How many s, p and d electrons does Sn³⁶⁺ have?

Sn³⁶⁺ (silicon-like tin) has 14 electrons and a fixed nucleus, with H = Σᵢ(−½∇ᵢ² − 50/rᵢ) + W (continuum, nonrelativistic, atomic units), where W sums 1/rᵢⱼ over 91 pairs. Let n count the electrons with orbital angular momentum l. Bound ⟨n⟩ in an exact ground state, of energy E.

Bounds are rounded outwards (lower ones down, upper ones up). The gap and percentages come from the printed numbers.

The Hartree–Fock determinant [Ne] 3s² 3p² ³P gives E ≤ −4948.2. So for any number t, a lower bound L on H + tn gives, in the ground state, t⟨n⟩ ≥ L − E ≥ L + 4948.2. Smearing the 14 electrons to Gaussians of width s lowers their repulsion, and their difference from a screening charge (charges q shaped like exp(−r²/a²)) has a positive Coulomb energy. Dropping that square gives Onsager's inequality W ≥ Σᵢu(rᵢ) − D, with u(r) = maxₛ[Σq erf(r/√(a² + s²))/r − 1/(√(2π)s)] and D = ΣΣqq′/√(π(a² + a′²)). That leaves independent electrons, whose lowest levels we add up. At t = 0, (q, a) = (1.9, 0.031), (6.7, 0.093), (5.4, 0.26) gives D ≤ 622.36 (the unrounded sum of self-energies near 46.5, 193, 44.7 and cross terms near 147, 44.2, 148). At a few radii, with one term for each Gaussian and the smeared electron's self-energy last, adding the terms as rounded:

r | best s | u(r) | screened charge 50 − ru
0.02 | 0.022 | 52 + 78 + 23 − 18 = 135 | 47.3
0.05 | 0.031 | 33.9 + 70.9 + 23.0 − 12.9 = 114.9 | 44.3
0.1 | 0.049 | 18.7 + 55.0 + 22.0 − 8.1 = 87.6 | 41.2
0.2 | 0.091 | 9.5 + 32.5 + 18.8 − 4.4 = 56.4 | 38.7
0.5 | 0.24 | 3.79 + 13.32 + 10.31 − 1.66 = 25.76 | 37.1

Lower bounds on the filled levels of −½∇² − 50/r + u are 1s² −1122.16, 2s² −231.22, 2p⁶ −223.30, 3s² −91.52, 3p² −88.59, so E ≥ −4406.78 − 622.36 ≥ −5029.2. That gap, 81.0 or 1.6% of the upper bound's size, gets divided by t, so t can't be small, while a large t distorts the atom.

The term tn shifts every level of one l by t, so t > 0 bounds the count from below and t < 0 from above. Each time the screening is refitted and the levels are refilled. An l that the determinant leaves empty is only lowered. The table has the best t of a round series, and, if that gives information, a smaller and a larger one.

l | t | L | count
s | 70 | −4743.4 | ≥ 2.9
s | 150 | −4434.9 | ≥ 3.4
s | 300 | −4134.9 | ≥ 2.7
s | −20 | −5149.2 | ≤ 10.1
s | −50 | −5348.0 | ≤ 8.0
s | −100 | −5748.0 | ≤ 8.0
p | 70 | −4599.8 | ≥ 4.9
p | 150 | −4145.0 | ≥ 5.3
p | 300 | −4143.3 | ≥ 2.6
p | −70 | −5723.4 | ≤ 11.1
p | −150 | −6534.9 | ≤ 10.6
p | −300 | −8334.9 | ≤ 11.3
d | −70 | −5284.1 | ≤ 4.8
d | −150 | −5631.7 | ≤ 4.6
d | −300 | −7328.1 | ≤ 8.0

With the s levels raised by 150, (q, a) = (1.9, 0.032), (5.1, 0.085), (7, 0.26) gives D ≤ 567.21 and, per electron, the lower bounds 1s² −979.38, 2p⁶ −228.16, 3p⁶ −89.98, so H + tn ≥ −3867.60 − 567.21 ≥ −4434.9. Compared with t = 0, the filling has 4 more in 3p, with 2 fewer in 2s and 2 fewer in 3s. Hence the s count is ≥ (−4434.9 + 4948.2)/150 ≥ 3.4.

With the p levels raised by 150, (q, a) = (1.8, 0.032), (3.7, 0.11), (8.4, 0.25) gives D ≤ 464.34 and, per electron, the lower bounds 1s² −1150.19, 2s² −243.20, 3s² −94.70, 3d⁸ −88.06, so H + tn ≥ −3680.66 − 464.34 ≥ −4145.0. Compared with t = 0, the filling has 8 more in 3d, with 6 fewer in 2p and 2 fewer in 3p. Hence the p count is ≥ (−4145.0 + 4948.2)/150 ≥ 5.3.

With the d levels lowered by 150, (q, a) = (1.8, 0.033), (4, 0.12), (8.2, 0.24) gives D ≤ 476.10 and, per electron, the lower bounds 1s² −1150.18, 2s² −242.05, 3d¹⁰ −237.11, so H + tn ≥ −5155.56 − 476.10 ≥ −5631.7. Compared with t = 0, the filling has 10 more in 3d, with 6 fewer in 2p, 2 fewer in 3s and 2 fewer in 3p. Hence the d count is ≤ (−5631.7 + 4948.2)/(−150) ≤ 4.6.

Taking the best rows, and that each count lies between 0 and 14:

l | determinant | certified
s | 2 + 2 + 2 | 3.4 to 8.0
p | 6 + 2 | 5.3 to 10.6
d | 0 | 0.0 to 4.6

The lower bounds account for 8.7 of the 14 electrons, or 62%. The table shows a positive mean count for s and p, and leaves that open for d.